Glauber dynamics of the three-state Potts model on the honeycomb lattice with a site on every edge

Every site of the honeycomb lattice with a site on every edge (each corner site has 3 neighbours; each edge site has 2 neighbours) has a colour a, b or c. A configuration's weight has a factor 1/4 per bond with equal colours. At rate 1 each site is redrawn given the rest. Bound the generator's least nonzero decay rate Δ, for all large periodic systems whose sides are multiples of 6 cells.

All bounds and ranges are rounded outwards (lower limits down, upper ones up). The percentage width comes from the printed bounds.

Dobrushin's bound. A one-site difference between two coupled copies heals at rate 1. It spreads to a neighbour no faster than its influence, the total variation by which it changes that neighbour's law. So Δ ≥ 1 − Σ influence. Throughout, outside neighbours are treated as independent, even if shared or adjacent, which only adds cases. A site's law, as one neighbour (the partner) changes, with one row for each value of its odds, up to symmetry:
other neighbours | odds a:b:c without the partner | odds if the partner is a, b, c | influence
corner site:
ab | 1:1:4 | 1:4:16, 4:1:16, 1:1:1 | 3/7
aa | 1:16:16 | 1:64:64, 1:4:16, 1:16:4 | 4/7
edge site:
a | 1:4:4 | 1:16:16, 1:1:4, 1:4:1 | 1/2
Here weighting corner and edge sites 7:6 multiplies each term by the neighbour's weight over the site's, and 1 − max((18/7)·1/2, (7/3)·4/7) is −1/3, so it fails.

Pairs. Minus the generator is a sum H of projectors hₓ = 1 − (conditional average over site x), which commute unless adjacent, so H² ≥ H + Σ{h,h′} over bonds. Also {h,h′} ≥ −c(th + h′/t) for any t > 0, with c the two sites' maximal correlation given the rest. The largest distinct values:
their odds without each other | joint weights | c²
1:16:16, 1:4:4 | [[1,16,16], [64,64,256], [64,256,64]] | 2/7
1:16:16, 4:1:4 | [[1,1,4], [64,4,64], [64,16,16]] | 0.135
1:1:4, 1:4:4 | [[1,16,16], [4,4,16], [16,64,16]] | (16 + √157)/154
1:1:4, 4:4:1 | [[1,4,1], [4,1,1], [16,16,1]] | 1/14
So c ≤ 0.5346. Then weighting corner and edge sites 5:4 multiplies each term by the neighbour's weight over the site's, and 1 − max((12/5)·0.5346, (5/2)·0.5346) is about −0.34, so it fails.

Clusters. A semidefinite program shares the products in H² among the bonds and the connected sets of k sites, so that each set's Σb{h,h′} + Σah is ≥ 0 for every boundary. Then Δ ≥ 1 − Σa, summed over the sets that contain a site.
k | shapes | boundary cases | Δ ≥ (each a constant) | Δ ≥ (each a depends on the neighbours) | unknowns in the latter | seconds
2 | 1 | 18 | fails (≈ −0.31) | fails (≈ −0.13) | 27 | 0.04
3 | 2 | 57 | 0.0832 | 0.150 | 82 | 0.9
4 | 2 | 82 | 0.180 | 0.205 | 117 | 24
Without the positive products of non-neighbours, k = 4 gives 0.0917.

Upper bound. Δ ≤ ⟨H²⟩/⟨H⟩ for any test function. Take Σεₓuₓ, with u = 0, 1, −1 on a, b, c and ε alternating in sign, of size 4:3 on corner and edge sites. With dₓ = hₓuₓ, the ratio is 1 + 2Σ_bonds Re(ε*ε′)⟨dd′⟩/Σ_sites |ε|²⟨d²⟩. Each average lies between its extremes over all boundary conditions of a surrounding patch:
patch | ⟨d²⟩ corner | ⟨d²⟩ edge | ⟨dd′⟩ | Δ ≤
5 sites (0.01 s) | 0.308 to 0.542 | 0.388 to 0.686 | 0.072 to 0.184 | 0.711
10 sites (0.04 s) | 0.382 to 0.499 | 0.466 to 0.579 | 0.106 to 0.158 | 0.517
12 sites (0.3 s) | 0.397 to 0.478 | 0.47 to 0.56 | 0.109 to 0.152 | 0.484
Per cell, the last is 1 + (−144·0.109)/(32·0.478 + 27·0.56). So 0.205 ≤ Δ ≤ 0.484, a width of 58% of the upper bound.